Building the Kantorovich potential of three electrons on 9 sites of a square lattice

A finite lattice model has three electrons, at most one per site. The sites are A (2,0), B (0,1), C (2,1), D (3,1), E (0,2), F (1,2), G (2,2), H (3,2), J (2,3):

      A
  B   C D
  E F G H
      J

The gate-screened pair energy 200(1/r − 1/√(r² + 9)) is rounded to w = 137, 81, 45, 36, 22, 20, 17 at squared distances r² = 1, 2, 4, 5, 8, 9, 10. The mean occupations are ρ = A 0.4, B 0.6, C 0.5, D 0.4, E 0.2, F 0.1, G 0.1, H 0.2, J 0.5. A plan is a mixture of configurations (lists of occupied sites) with these means, and V is the least mean repulsion of any plan. No quantum state with these occupations has less.

The pair energies are
   B   C   D   E   F   G   H   J
A 36 137  81  22  36  45  36  20
B     45  20 137  81  36  17  22
C        137  36  81 137  81  45
D             17  36  81 137  36
E                137  45  20  36
F                    137  45  81
G                        137 137
H                             81

Given any potential u on the sites, call a configuration's repulsion minus its sum of u its net energy. If c is the lowest of the 84 net energies, averaging gives V ≥ c + Σ u_i ρ_i. Start from the Hartree potential Σ_{j≠i} w_ij ρ_j, rounded: u = A 152, B 98, C 204, D 173, E 156, F 209, G 259, H 183, J 103. The lowest is AEG, with c = 112 − 152 − 156 − 259 = −455, so V ≥ −455 + 456.9 = 1.9.

If every lowest configuration has at most k electrons in a set S, but ρ(S) > k, raising u on S by δ gains δ(ρ(S) − k), until a fuller configuration ties. Each step scans many sets for an S with a large gain. It lists the configurations that are lowest, then one that ties with them soonest and its present net energy.
1. S = ABCDJ has ρ = 2.4 but gets 1 from AEG. BDG has 2 there, at 137 − 98 − 173 − 259 = −393, so δ = 62. Now u = (214, 160, 266, 235, 156, 209, 259, 183, 165), c = −517, V ≥ 88.7.
2. S = ABCDEHJ has ρ = 2.8 but gets 2 from AEG, BDG. ADE has 3 there, at 120 − 214 − 235 − 156 = −485, so δ = 32. Now u = (246, 192, 298, 267, 188, 209, 259, 215, 197), c = −581, V ≥ 114.3.
3. S = CFH has ρ = 0.8 but gets none from ADE, AEG, BDG. BCJ has 1 there, at 112 − 192 − 298 − 197 = −575, so δ = 6. Now u = (246, 192, 304, 267, 188, 215, 259, 221, 197), c = −581, V ≥ 119.1.
4. S = FH has ρ = 0.3 but gets none from ADE, AEG, BCJ, BDG. AEH has 1 there, at 78 − 246 − 188 − 221 = −577, so δ = 4. Now u = (246, 192, 304, 267, 188, 219, 259, 225, 197), c = −581, V ≥ 120.3.
5. S = ACDGHJ has ρ = 2.1 but gets 2 from ADE, AEG, AEH, BCJ, BDG. ADJ has 3 there, at 137 − 246 − 267 − 197 = −573, so δ = 8. Now u = (254, 192, 312, 275, 188, 219, 267, 233, 205), c = −597, V ≥ 121.1.
6. S = ABCDFH has ρ = 2.2 but gets at most 2 from ADE, ADJ, AEG, AEH, BCJ, BDG. ADF has 3 there, at 153 − 254 − 275 − 219 = −595, so δ = 2. Now u = (256, 194, 314, 277, 188, 221, 267, 235, 205), c = −601, V ≥ 121.5.
7. S = CDH has ρ = 1.1 but gets 1 from ADE, ADF, ADJ, AEH, BCJ, BDG. BCH has 2 there, at 143 − 194 − 314 − 235 = −600, so δ = 1. Now u = (256, 194, 315, 278, 188, 221, 267, 236, 205), c = −602, V ≥ 121.6.

The lowest configurations can now be mixed into ρ, and such a plan attains the bound:
probability | configuration | repulsion | sum of u
0.4 | BCJ | 45 + 22 + 45 = 112 | 714
0.1 | ADE | 81 + 22 + 17 = 120 | 722
0.1 | ADF | 81 + 36 + 36 = 153 | 755
0.1 | ADJ | 81 + 20 + 36 = 137 | 739
0.1 | AEH | 22 + 36 + 20 = 78 | 680
0.1 | BCH | 45 + 17 + 81 = 143 | 745
0.1 | BDG | 20 + 36 + 81 = 137 | 739
Hence V = 0.4·112 + 0.1·120 + 0.1·153 + 0.1·137 + 0.1·78 + 0.1·143 + 0.1·137 = 121.6, which is 107.18 below the mean field, Σ_{i<j} w_ij ρ_i ρ_j = 228.78. Relative to that 107.18, the gap was 112% initially, 6.8% after step 2, 1.2% after step 4 and 0.093% after step 6.

A state with this density exceeds V by its mean net energy above c. The next configurations are ABG (2 above), AEG (3 above), BDJ (3 above), ABH (5 above), AFH (6 above) and ADG (8 above). So any state with this density, quantum or classical, whose repulsion is at most 121.8 has at least 90% of its probability on the eight lowest ones.